Closed walks for free fermions on an infinite decorated chain of five sites per cell

Each site has one fermion mode, and the number of particles is free. H is the sum of h over all shifts of the site numbers by multiples of 5. Enclose the ground-state energy per cell, e₀, for
  (a) h = (c₁†c₂ − c₁†c₄ + c₁†c₇ − c₂†c₃ − c₄†c₅ − c₄†c₆ + c₄†c₁₀ − c₅†c₆ − c₅†c₉ + h.c.)
  (b) h = (−2c₁†c₂ − 2c₁†c₄ + c₁†c₇ + c₂†c₃ − c₄†c₅ − 2c₄†c₆ − c₄†c₁₀ + c₅†c₆ + c₅†c₉ + h.c.)
  (c) h = (−2c₁†c₂ + c₁†c₄ + c₁†c₇ − 2c₂†c₃ + c₄†c₅ − c₄†c₆ + c₄†c₁₀ − c₅†c₆ − c₅†c₉ + h.c.)

Bounds, including intermediate ones, are rounded outwards (lower ones down, upper ones up). Percentages come from the rounded numbers as printed.

(a) Let T be the one-particle matrix, with traces per cell. Filling its negative levels gives e₀ = (tr T − S)/2, with S = tr |T|. S is bounded through the traces of powers of T, which are sums over closed walks. Here tr T = 0. Applied to each site's unit vector, T, T² and T³ give the nonzero amplitudes (with × marking repeats)
  site 1: {−1 ×3, 1 ×2}, {−1 ×4, 1 ×3, 2 ×3, 5}, {−10 ×2, −8, −4, −2 ×2, −1 ×4, 1 ×6, 2 ×2, 8 ×2}
  site 2: {−1, 1 ×2}, {−2, −1 ×4, 1 ×2, 3}, {−3, −1 ×5, 1 ×2, 2 ×4, 3, 8 ×2}
  site 3: {−1}, {−1 ×2, 1}, {−3, −1 ×2, 1 ×4, 2}
  site 4: {−1 ×4, 1}, {−2, −1 ×5, 1 ×6, 5}, {−10 ×2, −8, −6, −4, −1 ×6, 1 ×8, 2 ×3, 6}
  site 5: {−1 ×3, 1}, {−1 ×5, 1 ×3, 2, 4}, {−8 ×2, −6, −4, −2 ×2, −1 ×5, 1 ×8, 2 ×2, 3, 6}
Their squared norms add up to tr T² = 5 + 3 + 1 + 5 + 4 = 18, tr T⁴ = 44 + 19 + 3 + 40 + 28 = 134 and tr T⁶ = 434 + 169 + 19 + 378 + 254 = 1254. By Hölder's inequality, √((tr T²)³/tr T⁴) ≤ S ≤ √(n tr T²) for n sites. That is √(18³/134) ≤ S ≤ √(5·18), or 6.5971 ≤ S ≤ 9.4869.

By the rows' sums of absolute values, every level has a size x between 0 and 5. Sum over the levels a polynomial that is nonnegative there, and whose only odd power is x:
  (x − 2)²(5 − x)(x + 9) = −x⁴ + 57x² − 196x + 180, so S ≤ (−134 + 57·18 + 180·5)/196 = 64/7 ≤ 9.1429
  (x² − 4x + 3)²(x² + 8x + 19) = x⁶ − 23x⁴ + 235x² − 384x + 171, so S ≤ (1254 − 23·134 + 235·18 + 171·5)/384 = 3257/384 ≤ 8.4818
  x(2x − 5)²(5 − x)(8x² + 80x + 225) = −32x⁶ + 1300x⁴ − 18125x² + 28125x, so S ≥ (32·1254 − 1300·134 + 18125·18)/28125 ≥ 6.8329
Finally, e₀ = −S/2.

Hence −4.2409 ≤ e₀ ≤ −3.4164, a gap of 24% of the upper bound's depth below the spectrum's mean (at 0). A grid of wavevectors gives −4.043 (uncertified).

(b) Here tr T = 0. Applied to each site's unit vector, T, T² and T³ give the nonzero amplitudes
  site 1: {−2 ×3, 1 ×2}, {−2 ×2, −1 ×2, 1 ×2, 2 ×3, 4, 14}, {−38 ×2, −28, −4, −2 ×2, −1 ×2, 2 ×9, 11, 17}
  site 2: {−2, 1 ×2}, {−2 ×4, 1, 2, 4, 6}, {−28, −6, −4 ×2, −2 ×4, −1, 1, 2, 3, 4 ×2, 6, 11}
  site 3: {1}, {−2, 1 ×2}, {−2 ×4, 1, 2, 4, 6}
  site 4: {−2 ×2, −1 ×2, 1}, {−2 ×3, −1 ×4, 1, 2, 4 ×3, 11}, {−38 ×2, −17, −12, −3, −2 ×4, −1 ×2, 1 ×2, 2 ×7, 3, 4, 5, 9}
  site 5: {−1 ×2, 1 ×2}, {−2 ×4, −1 ×2, 1, 2, 4 ×2}, {−17, −12, −6, −4, −3, −2 ×2, −1 ×3, 1 ×2, 2 ×6, 4 ×2, 5, 9, 17}
So tr T² = 14 + 6 + 1 + 11 + 4 = 36, tr T⁴ = 236 + 73 + 6 + 190 + 55 = 560 and tr T⁶ = 4144 + 1072 + 73 + 3509 + 958 = 9756. By Hölder's inequality, √(36³/560) ≤ S ≤ √(5·36), or 9.1276 ≤ S ≤ 13.4165.

Now x ≤ 8:
  (2x − 5)²(8 − x)(x + 13) = −4x⁴ + 491x² − 2205x + 2600, so S ≤ (−4·560 + 491·36 + 2600·5)/2205 ≤ 12.8962
  (x² − 5x + 4)²(x² + 10x + 29) = x⁶ − 38x⁴ + 573x² − 1000x + 464, so S ≤ (9756 − 38·560 + 573·36 + 464·5)/1000 = 11.424
  x(x − 4)²(8 − x)(x² + 16x + 72) = −x⁶ + 104x⁴ − 3712x² + 9216x, so S ≥ (9756 − 104·560 + 3712·36)/9216 ≥ 9.2391
Finally, e₀ = −S/2.

Hence −5.712 ≤ e₀ ≤ −4.6195, a gap of 24% of the upper bound's depth below the spectrum's mean (at 0). A grid of wavevectors gives −5.362.

(c) Here tr T = 0. Applied to each site's unit vector, T, T² and T³ give the nonzero amplitudes
  site 1: {−2, −1 ×2, 1 ×2}, {−3 ×2, −2 ×2, −1 ×2, 1 ×3, 4, 8}, {−27, −14, −11, −3, −2, −1 ×5, 1 ×3, 2, 3 ×2, 4, 6, 14, 18}
  site 2: {−2 ×2, 1}, {−2 ×3, −1 ×2, 2, 3, 9}, {−27, −18, −4, −3, −2 ×2, −1, 1 ×3, 3, 4 ×3, 6, 18}
  site 3: {−2}, {−2, 4 ×2}, {−18, −6, −4, 2 ×2, 4 ×3}
  site 4: {−1 ×2, 1 ×3}, {−2, −1 ×8, 1 ×2, 3, 5}, {−14, −8, −6, −2 ×3, −1 ×7, 1 ×3, 2 ×2, 3, 4 ×2, 6 ×2, 14}
  site 5: {−1 ×2, 1 ×2}, {−2, −1 ×4, 1 ×3, 2, 4}, {−11, −8, −4 ×2, −2 ×2, −1 ×5, 1 ×5, 2, 3 ×2, 4 ×2, 6 ×2}
So tr T² = 8 + 9 + 4 + 5 + 4 = 30, tr T⁴ = 111 + 108 + 36 + 48 + 31 = 334 and tr T⁶ = 1661 + 1507 + 432 + 635 + 361 = 4596. By Hölder's inequality, √(30³/334) ≤ S ≤ √(5·30), or 8.9910 ≤ S ≤ 12.2475.

Now x ≤ 6:
  (x − 2)²(6 − x)(x + 10) = −x⁴ + 72x² − 256x + 240, so S ≤ (−334 + 72·30 + 240·5)/256 = 1513/128 ≤ 11.8204
  (x² − 5x + 5)²(x² + 10x + 30) = x⁶ − 35x⁴ + 575x² − 1250x + 750, so S ≤ (4596 − 35·334 + 575·30 + 750·5)/1250 = 11.1248
  x(x − 3)²(6 − x)(2x² + 24x + 81) = −2x⁶ + 117x⁴ − 2349x² + 4374x, so S ≥ (2·4596 − 117·334 + 2349·30)/4374 = 6764/729 ≥ 9.2784
Finally, e₀ = −S/2.

Hence −5.5624 ≤ e₀ ≤ −4.6392, a gap of 20% of the upper bound's depth below the spectrum's mean (at 0). A grid of wavevectors gives −5.321.